Rydberg blockade on a triangulated polyhedron with 16 vertices, at detuning Δ = 0

Among 16 atoms, the blockaded pairs are the path 1–2–…–16, 1–3, 1–4, 2–4, 2–11, 2–14, 2–15, 3–5, 3–9, 3–11, 4–7, 4–14, 5–7, 5–8, 5–9, 6–8, 7–13, 7–14, 8–12, 8–13, 9–11, 9–12, 10–12, 11–15, 12–15, 13–15, 13–16, 14–16. No such pair may be doubly excited. In units of half the Rabi frequency, H = −Σ σˣᵢ − Δk on the allowed configurations, where k counts excited atoms and Δ = 0. Bound the lowest energy E₀.

Bounds, including those on Hψ/ψ, ⟨k⟩ and the cliques' levels, are rounded outwards (lower ones down, upper ones up). Widths come from the printed bounds.

Keeping the blockade only inside the cliques {1,2,3,4}, {5,6,7,8}, {9,10,11,12}, {13,14,15,16} enlarges the space, which can only lower the energy. Each clique is then a superatom whose drive grows as √size, with lowest level −√4 = −2, so E₀ ≥ −4×2 = −8.

Off-diagonal elements are ≤ 0, so E₀ ≥ min Hψ/ψ for any ψ > 0 (Barta). The N(k) configurations with k excitations leave at most F(k) atoms free to be excited. Take ψ = 0.5ᵏ. Then Hψ/ψ (last column) is lowest for an excited set that leaves the most free:
k | N | such a set | its free atoms | F | −k/0.5 − 0.5F ≥
0 | 1 | {} | {1…16} | 16 | −8
1 | 16 | {1} | {5…16} | 12 | −8
2 | 78 | {1,6} | {9…16} | 8 | −8
3 | 132 | {1,5,10} | {13,14,15,16} | 4 | −8
4 | 69 | {1,5,10,13} | {} | 0 | −8
So this ψ gives E₀ ≥ −8.00. From above, ψ = 0.5ᵏ weights the rows by N×0.25ᵏ ≈ 1, 4, 4.88, 2.06, 0.270. The unrounded weights give ⟨k⟩ ≥ 1.721, so E₀ ≤ −(2/0.5)⟨k⟩ ≤ −6.88.

Now let ψ be any function of k. Barta gives E₀ ≥ −8 if every ratio r(k) = ψ(k+1)/ψ(k) has F(k)r(k) ≤ 8 − k/r(k−1). Rounding each down:
  r(0) = 8/16 → 0.5
  r(1) = (8 − 1/0.5)/12 → 0.5
  r(2) = (8 − 2/0.5)/8 → 0.5
  r(3) = (8 − 3/0.5)/4 → 0.5
and finally 8 − 4/0.5 ≈ 0 ≥ 0. This is a tridiagonal eigenproblem with squared off-diagonals (k+1)F(k) = 16, 24, 24, 16. Rayleigh's upper bound replaces F(k) by its mean (k+1)N(k+1)/N(k), giving 16, 2²×78/16 ≈ 19.5, 3²×132/78 ≈ 15.2, 4²×69/132 ≈ 8.36.

Barta's and Rayleigh's bounds, each optimized separately, with parameters counted after symmetry and widths relative to the 7.0669 that driving provably gains:
  ψ(k), from the two tridiagonal eigenvalues (4 parameters): [−8.0000, −6.9123], 15%
  a factor per excited atom (2 parameters): [−8.0000, −7.0423], 14%
  × a function of k (5 parameters): [−7.4978, −7.0485], 6.4%
  × a factor per free atom (6 parameters): [−7.1554, −7.0660], 1.3%
  × second-neighbour pair factors (11 parameters): [−7.0974, −7.0668], 0.43%
  eigenvector (all 296 configurations): [−7.0670, −7.0669]

Eigenvectors also give E₀ ≥ −6.6374 at Δ = −0.25 and −7.5338 at 0.25. By concavity in Δ, the ground state's ⟨k⟩ lies between 4(7.0669 − 6.6374) = 1.718 and 4(7.5338 − 7.0669) = 1.8676.